Charge transfer with four strictly correlated electrons on 10 sites of a kagome lattice

A finite lattice model has four electrons, at most one per site. Along two unit vectors at 60°, the sites are A (3,0), B (1,1), C (2,1), D (3,1), E (4,1), F (1,2), G (3,2), H (0,3), J (1,3), K (2,3):

     A
  B C D E
   F   G
  H J K

The gate-screened pair energy 120(1/r − 1/√(r² + 4)) is rounded to w = 66, 24, 18, 9, 7, 5 at squared distances r² = 1, 3, 4, 7, 9, 12. For 0 ≤ x ≤ 0.7 the mean occupations are ρ = A 0.7 − x, B 0.6, C 0.5, D 0.3, E 0.1, F 0.5, G 0.3, H x, J 0.5, K 0.5. A plan is a mixture of configurations (lists of occupied sites) with these means, and V(x) is the least mean repulsion of any plan.

The pair energies are
   B  C  D  E  F  G  H  J  K
A 24 66 66 24 18 18  7  9  9
B    66 18  7 66  9 24 18  9
C       66 18 66 24 18 24 18
D          66 24 66  9 18 24
E              9 66  5  9 18
F                18 66 66 24
G                    9 24 66
H                      66 18
J                         66

Lower bounds. For a potential u on the sites, let c be the least of repulsion minus summed u over the 210 configurations. Averaging over a plan gives V(x) ≥ c + Σ u_i ρ_i(x), a line of slope u_H − u_A. Each u below is optimal at the stated x, and a configuration that attains c is in brackets.
1. At x = 0, u = (48, 49, 105, 68, 0, 97, 17, 29, 46, 9) has c = 153 − 211 = −58 (ABDJ) and Σuρ = 217 − 19x, so V ≥ 159 − 19x.
2. At x = 0.7, u = (21, 69, 90, 39, 0, 126, 30, 69, 117, 66) has c = 153 − 294 = −141 (AFGJ) and Σuρ = 276.3 + 48x, so V ≥ 135.3 + 48x.
3. Lines 1 and 2 cross at x ≈ 0.35, where u = (52, 69, 118, 67, 0, 123, 27, 60, 105, 60) has c = 150 − 304 = −154 (ABFK) and Σuρ = 309 + 8x, so V ≥ 155 + 8x.
4. Lines 1 and 3 cross at x ≈ 0.15, where u = (54, 66, 117, 69, 0, 117, 24, 52, 69, 24) has c = 150 − 261 = −111 (ABFK) and Σuρ = 268.8 − 2x, so V ≥ 157.8 − 2x.
5. Lines 2 and 3 cross at x ≈ 0.49, where u = (51, 69, 120, 69, 0, 126, 30, 63, 108, 63) has c = 153 − 315 = −162 (AFGJ) and Σuρ = 315.3 + 12x, so V ≥ 153.3 + 12x.
6. Lines 1 and 4 cross at x ≈ 0.07, where u = (51, 57, 110, 68, 0, 107, 19, 42, 58, 16) has c = 102 − 185 = −83 (ABGJ) and Σuρ = 241.5 − 9x, so V ≥ 158.5 − 9x.
7. Lines 3 and 4 cross at x = 0.28, where u = (52, 66, 115, 67, 0, 117, 24, 54, 99, 54) has c = 150 − 289 = −139 (ABFK) and Σuρ = 295.8 + 2x, so V ≥ 156.8 + 2x.
8. Lines 3 and 5 cross at x ≈ 0.43, where u = (52, 69, 120, 69, 0, 125, 29, 62, 107, 62) has c = 136 − 296 = −160 (ACHK) and Σuρ = 314.2 + 10x, so V ≥ 154.2 + 10x.

Upper bounds. At both ends, and wherever the highest line changes, a plan attains it:
x = 0: 0.3 ABGJ + 0.3 ACFK + 0.1 ABDJ + 0.1 BCDJ + 0.1 BDFK + 0.1 CEFK costs 0.3·102 + 0.3·201 + 0.1·153 + 0.1·210 + 0.1·165 + 0.1·153 = 159.
Lines 1 and 6, x = 0.5/10 = 0.05: 0.3 ABGJ + 0.3 ACFK + 0.15 BDFK + 0.1 BCEJ + 0.05 ADFJ + 0.05 BCDJ + 0.05 CDHK costs 0.3·102 + 0.3·201 + 0.15·165 + 0.1·142 + 0.05·201 + 0.05·210 + 0.05·153 = 158.05.
Lines 6 and 4, x = 0.7/7 = 0.1: 0.3 ABGJ + 0.2 ACFK + 0.2 BDFK + 0.1 ACHK + 0.1 BCDJ + 0.1 CEFJ costs 0.3·102 + 0.2·201 + 0.2·165 + 0.1·136 + 0.1·210 + 0.1·192 = 157.6.
Lines 4 and 7, x = 1/4 = 0.25: 0.25 ACHK + 0.2 BDFK + 0.15 BCGJ + 0.1 ABGJ + 0.1 BDFJ + 0.1 CEFJ + 0.05 ABFK + 0.05 AFGJ costs 0.25·136 + 0.2·165 + 0.15·165 + 0.1·102 + 0.1·210 + 0.1·192 + 0.05·150 + 0.05·153 = 157.3.
Lines 7 and 3, x = 1.8/6 = 0.3: 0.2 ACHK + 0.2 BCGJ + 0.1 ABFK + 0.1 AFGJ + 0.1 BDFJ + 0.1 BDFK + 0.1 BDHK + 0.1 CEFJ costs 0.2·136 + 0.2·165 + 0.1·150 + 0.1·153 + 0.1·210 + 0.1·165 + 0.1·102 + 0.1·192 = 157.4.
Lines 3 and 8, x = 0.8/2 = 0.4: 0.2 AFGJ + 0.2 BCHK + 0.1 ACHK + 0.1 BCGJ + 0.1 BDFJ + 0.1 BDFK + 0.1 BDHK + 0.1 CEFJ costs 0.2·153 + 0.2·153 + 0.1·136 + 0.1·165 + 0.1·210 + 0.1·165 + 0.1·102 + 0.1·192 = 158.2.
Lines 8 and 5, x = 0.9/2 = 0.45: 0.3 BCHK + 0.25 AFGJ + 0.1 BDFJ + 0.1 BDHK + 0.1 CEFJ + 0.05 BCGJ + 0.05 BDFK + 0.05 CDHK costs 0.3·153 + 0.25·153 + 0.1·210 + 0.1·102 + 0.1·192 + 0.05·165 + 0.05·165 + 0.05·153 = 158.7.
Lines 5 and 2, x = 18/36 = 0.5: 0.3 BCHK + 0.2 AFGJ + 0.2 BDHK + 0.1 BDFJ + 0.1 CEFJ + 0.1 CFGJ costs 0.3·153 + 0.2·153 + 0.2·102 + 0.1·210 + 0.1·192 + 0.1·222 = 159.3.
x = 0.7: 0.2 BDHK + 0.2 BFGJ + 0.2 CFHK + 0.1 BCHK + 0.1 BDHJ + 0.1 CEFJ + 0.1 CGHJ costs 0.2·102 + 0.2·201 + 0.2·210 + 0.1·153 + 0.1·153 + 0.1·192 + 0.1·165 = 168.9.
Mixing neighbouring plans attains it in between, so V is exact throughout. Its greatest sag below its end-to-end chord is 6.77, and relative to that the largest gap was 82% with 2 lines, 19% with 3, 4.0% with 4, 3.0% with 5, 1.8% with 6 and 0.74% with 7.

At a kink two potentials are optimal, so their difference stops a combination of counts n from fluctuating:
x | slope | in every optimal plan
0.05 | −19 → −9 | 13n(H) + 12n(J) + 10n(F) + 8n(B) + 7n(K) + 5n(C) + 3n(A) + 2n(G) = 25
0.1 | −9 → −2 | n(J) − n(B) − 2n(K) − 3n(C) − 5n(G) − 7n(A) − 9n(D) − 10n(E) = −12, and also n(ADE) = 1
0.25 | −2 → 2 | 15n(JK) + n(H) − n(ACD) = 14
0.3 | 2 → 8 | 2n(ADE) + n(BCG) = 3
0.4 | 8 → 10 | n(ABE) = 1
0.45 | 10 → 12 | 2n(A) + n(BCDE) = 2
0.5 | 12 → 48 | 3n(J) + 2n(H) + n(K) − 10n(ACD) = −7, and also n(HJ) = 1
For any bias b between 12 and 48, V(x) − bx is least at x = 0.5.